Electrons at fillings 2/11, 1/3 and 4/9 of bilayer graphene's N = 2 Landau level, with Yukawa repulsion

Spin-polarized electrons on the infinite plane are confined to bilayer graphene's N = 2 Landau level, with ν particles per flux quantum. Lengths are in magnetic lengths ℓ, and energies in e²/ℓ. The pair potential is v(r) = exp(−0.15r)/r, with transform v̂(k) = 2π/√(k² + 0.0225). The level's form factor is F = 1 − (1/2)x + (1/16)x², with x = k². We bound ε, the least interaction energy per particle less the uniform mean field, in this projected model.

Bounds are rounded outwards: lower ones and their terms down, and upper ones (the trial states' energies) up. Gaps and percentages come from the printed numbers.

The guiding centres Rⱼ have a structure factor s = ⟨|Σⱼ exp(ik·Rⱼ)|²⟩/N ≥ 0, averaged over angles and without the mean density's peak. Write x = k² and [f] = ∫s f exp(−x/2) dx. A particle has on average aₘ = 2ν − 2(−1)ᵐ + [Lₘ] ≥ 0 partners of relative angular momentum m, with Laguerre's Lₘ(x). The statistics make aₘ = 0 for even m. With U = (1 − (1/2)x + (1/16)x²)² v̂/(4π), ε = ε₀ + [U]/2, where ε₀ = −½∫U exp(−x/2) dx = −0.31039, rounded down. Since s ≥ 0, any W ≤ U has [W] ≤ [U]. A certificate is a W whose moment the constraints bound from below. Interval arithmetic proves each inequality for all x > 0.

Those are the pair constraints. For three-fermion operators O, ⟨O†O + OO†⟩ ≥ 0 gives matrix conditions on the same unknowns. T2 is for a pair with odd m and a hole with angular momentum j about it, up to some m + j. Its diagonal is aₘ/4 + [ψ] ≥ 1, where ψ = 2(i!/(i + l)!) xˡ Lᵢ⁽ˡ⁾(x)² exp(−x/2), i = min(m, j) and l = |m − j|. T1 is for three particles, up to some total angular momentum, and starts with 3a₁ + a₃ ≥ 16 − 16/(3ν).

ν = 2/11.
W = 0.2155L₀ + 0.1264L₁ + 0.0767L₂ + 0.0253L₃ + 0.0232L₄ + 0.0051L₅ = 0.4722 − 0.474x + 0.3428x²/2 − 0.1691x³/6 + 0.0487x⁴/24 − 0.0051x⁵/120 ≤ U

x | 0.5 | 1 | 1.4 | 2 | 4 | 5.4 | 7 | 10
U | 0.4055 | 0.1565 | 0.0748 | 0.0220 | 0 | 0.0032 | 0.0597 | 0.7996
W | 0.2747 | 0.1434 | 0.0748 | 0.0154 | −0.0092 | 0.0030 | 0.0436 | 0.7305

So [W] = 0.3172 − 0.9444ν + 0.1264a₁ + 0.0253a₃ + 0.0051a₅, and ε ≥ −0.31039 + 0.07274 = −0.23765.

ν = 1/3.
W = 0.095L₀ + 0.0492L₁ + 0.0312L₂ + 0.0116L₄ + 0.0009L₅ = 0.1879 − 0.1625x + 0.1098x²/2 − 0.0554x³/6 + 0.0161x⁴/24 − 0.0009x⁵/120 ≤ U

x | 0.5 | 1 | 2.4 | 4 | 7.7 | 10 | 15 | 22.5
U | 0.4055 | 0.1565 | 0.0082 | 0 | 0.1317 | 0.7996 | 7.378 | 48.21
W | 0.1193 | 0.0717 | 0.0081 | −0.0106 | 0.1315 | 0.7779 | 7.206 | 47.83

So [W] = 0.1754 − 0.3758ν + 0.0492a₁ + 0.0009a₅, and ε ≥ −0.31039 + 0.02506 = −0.28533.

ν = 4/9.
W = 0.0703L₀ + 0.0364L₁ + 0.0266L₂ + 0.0117L₄ + 0.0009L₅ = 0.1459 − 0.1409x + 0.1058x²/2 − 0.0558x³/6 + 0.0162x⁴/24 − 0.0009x⁵/120 ≤ U

x | 0.5 | 1 | 2 | 3 | 4 | 5.9 | 10 | 15
U | 0.4055 | 0.1565 | 0.0220 | 0.0011 | 0 | 0.0105 | 0.7996 | 7.378
W | 0.0876 | 0.0493 | 0.0119 | 0.0011 | −0.0014 | 0.0103 | 0.7269 | 7.024

So [W] = 0.1426 − 0.2918ν + 0.0364a₁ + 0.0009a₅, and ε ≥ −0.31039 + 0.00645 = −0.30394.

Upper bounds come from Hartree–Fock states. Uniform occupation gives νε₀, and each density wave adds its direct energy less its exchange. Laughlin's 1/p state has aₘ = 0 for m < p, so its energy is at most the largest that the constraints then allow. Two crystals that converged poorly, and one with nearly the same aₘ as another, are left out.

State | ν = 2/11 | ν = 1/3 | ν = 4/9
uniform occupation | −0.0564 | −0.1034 | −0.1379
stripes | −0.1812 (period 5.3) | −0.2258 (period 4.5) | −0.2446 (period 4.3)
triangular Wigner crystal | −0.2180 | −0.2503 | −0.2578
Laughlin fluid | 0.0389 (1/5 with quasiholes) | −0.0783 (1/3) | –
triangular crystal of 2-particle bubbles | – | −0.2208 | −0.2477
triangular crystal of 3-particle bubbles | – | −0.1796 | −0.2282
triangular crystal of 4-particle bubbles | – | – | −0.2049
domains of Laughlin's 1/3 and 2/3 | – | – | 0.0489

Optimized lower bounds follow, first from the pair constraints up to a given m, and last with one group of them left out.

Constraints | ν = 2/11 | ν = 1/3 | ν = 4/9 | Time
s ≥ 0 alone | −0.3104 | −0.3104 | −0.3104 | –
m ≤ 1 | −0.3045 | −0.3097 | −0.3104 | 0.02 s
m ≤ 3 | −0.2690 | −0.2982 | −0.3091 | 0.04 s
m ≤ 5 | −0.2375 | −0.2852 | −0.3039 | 0.03 s
m ≤ 7 | −0.2340 | −0.2838 | −0.3033 | 0.03 s
m ≤ 11 | −0.2336 | −0.2833 | −0.3033 | 0.05 s
m ≤ 15 | −0.2335 | −0.2829 | −0.3032 | 0.09 s
m ≤ 19 | −0.2334 | −0.2828 | −0.3032 | 0.1 s
pairs and T1 to 15 | −0.2334 | −0.2828 | −0.2988 | 0.2 s
pairs and T2 to 4 | −0.2334 | −0.2828 | −0.3032 | 0.1 s
pairs and T2 to 10 | −0.2332 | −0.2810 | −0.2904 | 0.2 s
pairs and T1 to 15 and T2 to 16 | −0.2326 | −0.2769 | −0.2888 | 1.3 s
m ≤ 19 without the statistics' zeros | −0.2335 | −0.2845 | −0.3037 | –
m ≤ 19 without aₘ ≥ 0 | −0.3067 | −0.3074 | −0.3079 | –

With gaps relative to the best trial state's gain over uniform occupation:
At ν = 2/11, −0.2326 ≤ ε ≤ −0.2180 (9.0%); T1 and T2 close 5.2% of the gap that pairs leave.
At ν = 1/3, −0.2769 ≤ ε ≤ −0.2503 (18%); T1 and T2 close 18% of the gap that pairs leave.
At ν = 4/9, −0.2888 ≤ ε ≤ −0.2578 (26%); T1 and T2 close 32% of the gap that pairs leave.

The first amplitudes at the relaxations' optima are uncertified, and 0 means under 0.0005.

m | 1 | 3 | 5 | 7
pseudopotential Vₘ | 0.350 | 0.191 | 0.129 | 0.0929
ν = 2/11: aₘ with pair constraints | 0 | 0 | 0 | 0
with T1 and T2 | 0 | 0 | 0 | 0.57
in the best trial state | 0.01 | 0.09 | 0.46 | 1.09
ν = 1/3: aₘ with pair constraints | 0 | 1.19 | 1.83 | 4.12
with T1 and T2 | 0 | 1.64 | 1.89 | 1.00
in the best trial state | 0.28 | 1.40 | 2.08 | 1.52
ν = 4/9: aₘ with pair constraints | 0 | 3.89 | 0.95 | 2.35
with T1 and T2 | 0.35 | 3.08 | 1.83 | 0.97
in the best trial state | 0.83 | 2.31 | 2.05 | 1.29